A lower bound from overlapping impurity models for an 11-site piece of the triangular lattice in the Hubbard model

The sites, with one orbital each, lie on a triangular grid:

 1   2   3   4
   5       6   7
     8   9
      10  11

The 16 nearest-neighbour bonds are 1–2–3–4, 6–7, 8–9–10–11, 1–5, 2–5, 3–6, 4–6, 4–7, 5–8, 6–9, 8–10 and 9–11. The Hamiltonian is H = −t Σ hᵢⱼ + U Σ nᵢ↑nᵢ↓, where hᵢⱼ = Σσ (c†ᵢσ cⱼσ + h.c.) hops along a bond. Here t = −1 and U = 6, so energies are in units of |t|.

We bound E₀, the lowest energy of this finite lattice model with 10 electrons, by writing H as small impurity models plus free electrons.

Bounds are rounded outwards (lower ones down, upper ones up). Gaps and their percentages come from the printed numbers.

The one-electron levels are −2.208, −1.721, −1.537, −1 (twice), −0.450, 0, 0.373, 2.103, 2.372 and 3.068, so 10 free electrons close a shell below a gap of 0.550. The best determinant found, with Sᶻ = 1, gives −5.531 and a Lanczos vector of spin 0 over 213,444 determinants gives E₀ ≤ −6.995. The difference, 1.464, serves as the correlation energy.

Let P be the spin-summed density matrix of free electrons at a temperature τ. For τ = 1, the best of seven tried for single sites, the chemical potential is −0.45 and the occupations, each rounded from its full value, are 1.71, 1.56, 1.50, 1.27 (×2), 1.00, 0.78, 0.61, 0.14, 0.11 and 0.06. In P, site i is tied to just one other orbital, its bath fᵢ ∝ Σ Pᵢⱼcⱼ over j ≠ i. Since 6n↑n↓ = 3(n − 1)² + 3(n − 1), we take from H, for each site, the two-orbital piece 3(nᵢ − 1)² − vΣσ(c†ᵢσfᵢσ + h.c.) + a(nᵢ − 1) + b(Σσ f†ᵢσfᵢσ − 1), with fᵢ normalized. What remains has no interaction, and the lowest energies of all the parts add up to a lower bound, although the fᵢ overlap. A piece's lowest energy is taken over all electron numbers. Below, fᵢ is row i of 100P, rounded and without its smallest entries, for the first of the equivalent sites; v, a and b are tuned; and the slack is the piece's mean in the symmetry-averaged trial state less its bound.

sites | fᵢ ∝ | v | a | b | energy ≥ | slack
1 | −36c₂ − 36c₅ + 4c₃ + 4c₈ | 0.57 | 1.51 | 0.27 | −0.4385 | 0.156
2, 5 | −37c₃ − 36c₁ − 33c₅ + 4c₇ + 4c₈ + 3c₄ + 3c₆ + 3c₉ | 0.73 | 1.43 | 0.39 | −0.6381 | 0.186
3, 8 | −37c₂ − 33c₄ − 31c₆ + 9c₇ + 4c₁ + 4c₅ + 3c₈ + 2c₉ | 0.68 | 1.44 | 0.3 | −0.5758 | 0.203
4, 10 | −35c₇ − 33c₃ − 31c₆ + 5c₉ + 3c₂ | 0.74 | 1.47 | 0.4 | −0.6554 | 0.181
6, 9 | −34c₉ − 33c₇ − 31c₃ − 31c₄ + 5c₁₀ + 3c₂ + 3c₅ + 3c₁₁ + 2c₈ | 0.86 | 1.41 | 0.51 | −0.8200 | 0.168
7, 11 | −35c₄ − 33c₆ + 9c₃ + 4c₂ + 3c₉ | 0.52 | 1.53 | 0.23 | −0.3765 | 0.174

The 11 pieces add up to at least −6.5701. H's one-body matrix less theirs has eigenvalues e = −2.3761, −2.0818, −1.9039, −1.8161, −1.8155, −1.8088, −1.8078, −1.7433, −1.6803, −1.6540 and −1.3124, and the remainder is Σ e(n − 1) over those orbitals, plus (U/2)(10 − 11) = −3. With 10 electrons Σ e(n − 1) is at least 0.013, so E₀ ≥ −3 + 0.013 − 6.5701 = −9.5571. The 11 pieces' slacks add up to 1.980, which is 77% of the 2.5621 between this and the upper bound. The pieces take so much hopping that the gap at the Fermi level shrinks from 0.550 to 0.0067 in the remainder.

With P unrounded, τ sets how far the baths reach. A piece can also be a bond with its baths (orthogonalized to it and each other), any one-body terms and tuned shares of U. Each bound is found and verified in about 0.2 s for sites and 1.0 s for bonds, and gaps are shares of the correlation energy.

τ | neighbours' share of Σ Pᵢⱼ², i ≠ j | E₀ ≥ from 11 sites | gap | E₀ ≥ from 16 bonds | gap
0.1 | 77% | −11.139 | 283% | −8.976 | 135%
0.2 | 81% | −10.844 | 263% | −8.867 | 128%
0.3 | 85% | −10.547 | 243% | −8.787 | 122%
0.5 | 91% | −10.089 | 211% | −8.611 | 110%
0.7 | 95% | −9.704 | 185% | −8.474 | 101%
1 | 98% | −9.482 | 170% | −8.371 | 94%
2 | 99.7% | −9.598 | 178% | −8.385 | 95%

At τ = 1, the 23 connected triples with their baths (up to six orbitals, 45 s) give E₀ ≥ −7.764, a gap of 53%. Without baths, the bounds and gaps are −14.884 (539%) for sites, −12.712 (391%) for bonds, −9.755 (189%) for triples and −8.369 (94%) for connected sets of four. At best, −7.764 ≤ E₀ ≤ −6.995. At other U, the best of those temperatures give:

U | best determinant | E₀ ≤ | τ | E₀ ≥ from sites | gap | τ | E₀ ≥ from bonds | gap
0.5 | −13.7669 | −13.8129 | 0.1 | −13.9093 | 210% | 0.1 | −13.8496 | 80%
1 | −12.609 | −12.793 | 0.1 | −13.119 | 177% | 0.1 | −12.921 | 70%
2 | −10.327 | −11.035 | 0.7 | −12.048 | 143% | 0.1 | −11.491 | 64%
4 | −7.008 | −8.519 | 1 | −10.385 | 123% | 1 | −9.501 | 65%
8 | −4.810 | −6.055 | 1 | −8.969 | 234% | 2 | −7.675 | 130%